A sum of squares for the Ising model in a tilted field on an open chain of three sites

Each site has a spin ½ with Pauli matrices X, Y, Z, and a string is a product of these. Enclose the lowest eigenvalue E₀ of
  (a) H = Z₁Z₂ + Z₂Z₃ − X₁ − X₂ − X₃ − Z₁ − Z₂ − Z₃
  (b) H = 2Z₁Z₂ + 2Z₂Z₃ − 4X₁ − 5X₂ − 4X₃ − 2Z₁ − Z₂ − 2Z₃
  (c) H = −4Z₁Z₂ − 4Z₂Z₃ − 2X₁ − 2X₂ − 2X₃ − Z₁ − Z₂ − Z₃

Bounds are rounded outwards (lower ones down, upper ones up). Unless stated otherwise, percentages come from the rounded numbers as printed.

(a) Giving each term its own lowest eigenvalue, E₀ ≥ −8. The aim is to write the energy as a constant plus squares A†A, whose means cannot be negative. H is unchanged by the site permutation (1 3). Average the ground state over the group that this generates, and write ≃ between operators that then have equal means. Then H ≃ 2Z₁Z₂ − 2X₁ − X₂ − 2Z₁ − Z₂. In A†A, two strings with real coefficients leave a cross term only if they commute, and a relative factor i reverses that. Take
  A₁ = 3 + 12Z₂Z₃ + 2X₃ − 7Z₂ − 2Z₃ − 8iZ₂Y₃
    A₁†A₁ = 274 + 132Z₂Z₃ − 180X₃ − 90Z₂ − 180Z₃ + 4Z₂X₃ ≃ 274 + 132Z₁Z₂ − 180X₁ − 90Z₂ − 180Z₁ + 4X₁Z₂
  A₂ = 3Z₂Z₃ + 2X₂ − 4iY₂Z₃
    A₂†A₂ = 29 − 24X₂ + 16Z₂Z₃ ≃ 29 − 24X₂ + 16Z₁Z₂
Let W = A₁†A₁ + 3A₂†A₂, and compare it with the energy term by term:
operator | coefficient in W | in 90H
Z₁Z₂ | 132 + 3·16 = 180 | 180
X₁ | −180 | −180
X₂ | 3·(−24) = −72 | −90
Z₁ | −180 | −180
Z₂ | −90 | −90
X₁Z₂ | 4 | 0
1 | 274 + 3·29 = 361 | 0
So 90H ≃ W − 361 − 18X₂ − 4X₁Z₂. As ⟨W⟩ ≥ 0 and no string's mean exceeds 1 in size, E₀ ≥ (−361 − 18 − 4)/90 = −383/90 ≥ −4.2556.

For an upper bound, take the state (unnormalized, with Z = 1 on ↑):
  4|↑↑↑⟩ + 2|↑↑↓⟩ + 7|↑↓↑⟩ + 2|↑↓↓⟩ + 2|↓↑↑⟩ + 2|↓↑↓⟩ + 2|↓↓↑⟩ + |↓↓↓⟩ on sites 1, 2 and 3, with ⟨X₁⟩ = ⟨X₃⟩ = 28/43, ⟨Z₁⟩ = ⟨Z₃⟩ = 30/43, ⟨X₂⟩ = 38/43, ⟨Z₂⟩ = −15/43, ⟨Z₁Z₂⟩ = ⟨Z₂Z₃⟩ = −18/43
This gives ⟨H⟩ = −18/43 − 18/43 − 28/43 − 38/43 − 28/43 − 30/43 + 15/43 − 30/43 = −175/43 ≤ −4.0697.

Hence −4.2556 ≤ E₀ ≤ −4.0697, a gap of 4.6% of the trial energy's depth below the spectrum's mean (at 0). Numerically (uncertified) E₀ ≈ −4.1076, so the lower bound has 80% of the slack. Of the unrounded lower bound's slack in the ground state, in shares rounded to add up, the squares in turn hold 18%, 32%, and the leftover terms 50%.

(b) Term by term, E₀ ≥ −22. Average as before. Then H ≃ 4Z₁Z₂ − 8X₁ − 5X₂ − 4Z₁ − Z₂. Take
  A₁ = 3 + Z₁Z₂ − 3X₂
    A₁² = 19 + 6Z₁Z₂ − 18X₂
  A₂ = 12 + 3Z₁Z₂ − 10X₁ − 5Z₁
    A₂² = 278 + 72Z₁Z₂ − 240X₁ − 120Z₁ − 30Z₂
Let W = 8A₁² + A₂²:
operator | in W | in 30H
Z₁Z₂ | 8·6 + 72 = 120 | 120
X₁ | −240 | −240
X₂ | 8·(−18) = −144 | −150
Z₁ | −120 | −120
Z₂ | −30 | −30
1 | 8·19 + 278 = 430 | 0
So 30H ≃ W − 430 − 6X₂. Thus E₀ ≥ (−430 − 6)/30 = −218/15 ≥ −14.5334.

For an upper bound, take the state:
  3|↑↑↑⟩ + 2|↑↑↓⟩ + 4|↑↓↑⟩ + 2|↑↓↓⟩ + 2|↓↑↑⟩ + 2|↓↑↓⟩ + 2|↓↓↑⟩ + |↓↓↓⟩ on sites 1, 2 and 3, with ⟨X₁⟩ = ⟨X₃⟩ = 20/23, ⟨Z₁⟩ = ⟨Z₃⟩ = 10/23, ⟨X₂⟩ = 22/23, ⟨Z₂⟩ = −2/23, ⟨Z₁Z₂⟩ = ⟨Z₂Z₃⟩ = −5/23
This gives ⟨H⟩ = 2·(−5/23) + 2·(−5/23) − 4·(20/23) − 5·(22/23) − 4·(20/23) − 2·(10/23) + 2/23 − 2·(10/23) = −328/23 ≤ −14.2608.

Hence −14.5334 ≤ E₀ ≤ −14.2608, a gap of 1.9% of the trial energy's depth below the spectrum's mean (at 0). Numerically E₀ ≈ −14.3416, so the lower bound has 70% of the slack. The squares hold 58%, 37%, and the leftover terms 5%.

(c) Term by term, E₀ ≥ −17. Average as before. Then H ≃ −8Z₁Z₂ − 4X₁ − 2X₂ − 2Z₁ − Z₂. Take
  A₁ = 2X₂ − 3X₃ + 8Z₂ − 8Z₃ − 2iY₂ + 2iZ₁Y₂
    A₁†A₁ = 149 − 12X₂X₃ − 32X₂Z₃ + 8Z₂ − 8Z₁Z₂ − 48Z₂X₃ − 128Z₂Z₃ − 32X₂ + 32Z₁X₂ − 8Z₁ ≃ 149 − 12X₁X₂ + 8Z₂ − 136Z₁Z₂ − 48X₁Z₂ − 32X₂ − 8Z₁
  A₂ = 8 − 3Z₂Z₃ − X₂ − 6X₃ − 2Z₂ − 4iY₃
    A₂†A₂ = 130 − 48Z₂Z₃ − 16X₂ − 96X₃ − 32Z₂ − 36Z₃ + 48Z₂X₃ + 12X₂X₃ ≃ 130 − 48Z₁Z₂ − 16X₂ − 96X₁ − 32Z₂ − 36Z₁ + 48X₁Z₂ + 12X₁X₂
Let W = A₁†A₁ + A₂†A₂:
operator | in W | in 24H
Z₁Z₂ | −136 − 48 = −184 | −192
X₁ | −96 | −96
X₂ | −32 − 16 = −48 | −48
Z₁ | −8 − 36 = −44 | −48
Z₂ | 8 − 32 = −24 | −24
X₁X₂ | −12 + 12 = 0 | 0
X₁Z₂ | −48 + 48 = 0 | 0
1 | 149 + 130 = 279 | 0
So 24H ≃ W − 279 − 8Z₁Z₂ − 4Z₁. Thus E₀ ≥ (−279 − 8 − 4)/24 = −97/8 = −12.125.

For an upper bound, take these blocks side by side:
  5|↑⟩ + |↓⟩ on site 1, with ⟨X₁⟩ = 5/13, ⟨Z₁⟩ = 12/13
  7|↑⟩ + |↓⟩ on site 2, with ⟨X₂⟩ = 7/25, ⟨Z₂⟩ = 24/25
  5|↑⟩ + |↓⟩ on site 3, with ⟨X₃⟩ = 5/13, ⟨Z₃⟩ = 12/13
A term's mean is the product of its parts' means in the blocks. This gives ⟨H⟩ = −4·(12/13)·(24/25) − 4·(24/25)·(12/13) − 2·(5/13) − 2·(7/25) − 2·(5/13) − 12/13 − 24/25 − 12/13 = −3898/325 ≤ −11.9938.

Hence −12.125 ≤ E₀ ≤ −11.9938, a gap of 1.1% of the trial energy's depth below the spectrum's mean (at 0). Numerically E₀ ≈ −12.0291, so the lower bound has 73% of the slack. The squares hold 13%, 36%, and the leftover terms 51%.